Ground-state bootstrap of a double well coupled to two harmonic modes

On the whole of ℝ³, with ħ = 1, H = ½(p_x² + p_y² + p_z²) + V and
  V = 0.25(x² − 1)² + 0.25x + 0.5(y − x²/4)² + 3(z − x²)².
Bound the ground energy E₀ on both sides.

Bounds, including derived ones, are rounded outwards (lower ones down, upper ones up). Widths and growth factors come from the printed numbers, and keep two significant digits.

Expanded, V = 3.28125x⁴ − 0.25x²y − 6x²z − 0.5x² + 0.5y² + 3z² + 0.25x + 0.25. The partial derivatives of V are
  V_x = 13.125x³ − 0.5xy − 12xz − x + 0.25
  V_y = −0.25x² + y
  V_z = −6x² + 6z
Stationarity, ⟨[H, O]⟩ = 0, gives
  O = xp_x: ⟨p_x²⟩ = 13.125⟨x⁴⟩ − 0.5⟨x²y⟩ − 12⟨x²z⟩ − ⟨x²⟩ + 0.25⟨x⟩
  O = yp_y: ⟨p_y²⟩ = −0.25⟨x²y⟩ + ⟨y²⟩
  O = zp_z: ⟨p_z²⟩ = −6⟨x²z⟩ + 6⟨z²⟩
  O = p_x: 13.125⟨x³⟩ − 0.5⟨xy⟩ − 12⟨xz⟩ − ⟨x⟩ + 0.25 = 0
  O = p_y: −0.25⟨x²⟩ + ⟨y⟩ = 0
So E₀ = ⟨ε⟩, with ε = 9.84375x⁴ − 0.625x²y − 15x²z − x² + y² + 6z² + 0.375x + 0.25.

Every state has ⟨O†O⟩ ≥ 0, and the ground state also has ⟨O†[H, O]⟩ ≥ 0, as O cannot lower its energy. For O = ∂_x + W, with a polynomial W, these are ⟨P⟩ ≥ 0 and ⟨N⟩ ≥ 0, where
  P = xV_x + W² − W_x, N = ½V_xx − 2WV_x + 0.5|∇W|², and likewise in the other variables.

From below:
  O = ∂_x + 0.1 + 0.4x + 0.1z − 0.2x²: P₁ = 13.165x⁴ − 0.16x³ − 0.5x²y − 12.04x²z − 0.88x² + 0.08xz + 0.01z² + 0.73x + 0.02z − 0.39
  O = ∂_y + 0.9y − 0.2x²: P₂ = 0.04x⁴ − 0.61x²y + 1.81y² − 0.9
  O = ∂_z + 2.3z − 2.3x²: P₃ = 5.29x⁴ − 16.58x²z + 11.29z² − 2.3
  ε − 0.5P₁ − 0.5P₂ − 0.5P₃ = 0.59625x⁴ + 0.08x³ − 0.07x²y − 0.69x²z − 0.56x² − 0.04xz + 0.095y² + 0.35z² + 0.01x − 0.01z + 2.045
This equals 1.62 + vᵀGv, where the positive pivots of G's Gaussian elimination show that it is a sum of squares:
  v = (z, y, x², x, 1), G = [0.35, 0, −0.345, −0.02, −0.005; 0, 0.095, −0.035, 0, 0; −0.345, −0.035, 0.59625, 0.04, −0.3; −0.02, 0, 0.04, 0.04, 0.005; −0.005, 0, −0.3, 0.005, 0.425], pivots ≈ 0.35, 0.095, 0.24, 0.037, 0.018
Hence E₀ ≥ 1.62.

Give weight 1 to x and weight 2 to y, z and each momentum. Both conditions, for all O up to a total weight, and stationarity, for products of two such O, form a semidefinite program in the moments. Its least and greatest ⟨H⟩ bound E₀, and its duals are checked exactly. The width between the bounds is relative to the zero-point energy, E₀ − min V ≈ 2.83.

constraints | free moments | lower | upper | width | seconds
⟨V⟩ with position moments only | 13 | −0.2641 | none | — | 0.01
weight 2, without ⟨O†[H, O]⟩ ≥ 0 | 9 | 1.83 | none | — | 0.02
weight 2 (8 operators) | 10 | 1.83 | 4.47 | 0.93 | 0.03
weight 3 (14 operators) | 28 | 2.5615 | 2.69 | 0.045 | 0.07
weight 4 (35 operators) | 60 | 2.57056 | 2.57137 | 2.9×10⁻⁴ | 0.8
weight 5 (56 operators) | 136 | 2.5708509 | 2.5708582 | 2.6×10⁻⁶ | 5
weight 6 (112 operators) | 221 | 2.57085490 | 2.57085492 | 7.1×10⁻⁹ | 72

Trial states give E₀ ≤ 2.71 (Hartree product) and E₀ ≤ 2.57085504 (24 oscillator states a variable). The bootstrap's upper bound passes the first at weight 3.

With constraints left out at weight 4, each bound's distance from the opposite end of the best interval, [2.57085490, 2.57085492], grows by the factor in brackets:

restriction | lower | upper
momenta appear in no product | 2.497 (×250) | 4.01 (×2800)
no O above weight 2 mixes variables | 2.509 (×210) | 2.91 (×660)
⟨O†O⟩ only to weight 3 | 2.5671 (×13) | 2.5740 (×6.1)
no O of weight 4 acts on y | 2.57039 (×1.6) | 2.5751 (×8.2)
no O of weight 4 acts on z | 2.5682 (×9.0) | 2.595 (×47)

The same constraints bound other means. The further columns are uncertified.

mean of | certified at weight 4 | a loose optimum at weight 2, without ⟨O†[H, O]⟩ ≥ 0 | Hartree product state
x | [−0.1147, −0.1135] | −0.037 | −0.064
y | [0.08225, 0.08245] | 0.29 | 0.063
z | [0.32903, 0.32977] | 1.18 | 0.25
x² | [0.32903, 0.32977] | 1.18 | 0.25
y² | [0.50854, 0.50858] | 0.59 | 0.50
z² | [0.36797, 0.36842] | 1.60 | 0.27
xy | [−0.01555, −0.01546] | −0.026 | −0.0040
yz | [0.03638, 0.03651] | 0.35 | 0.016
xz | [−0.07399, −0.07365] | −0.12 | −0.016

The covariance of x and y is in [−0.00622, −0.00600], so they are anticorrelated. The variance of z is at least 0.259, so the dipole sum rule makes its polarizability at least 4 × 0.259² ≥ 0.268. The harmonic approximation min V + ½Σω, with min V ≈ −0.264 and ω ≈ 0.63, 1.03, 6.16, gives 3.646, which is provably too high.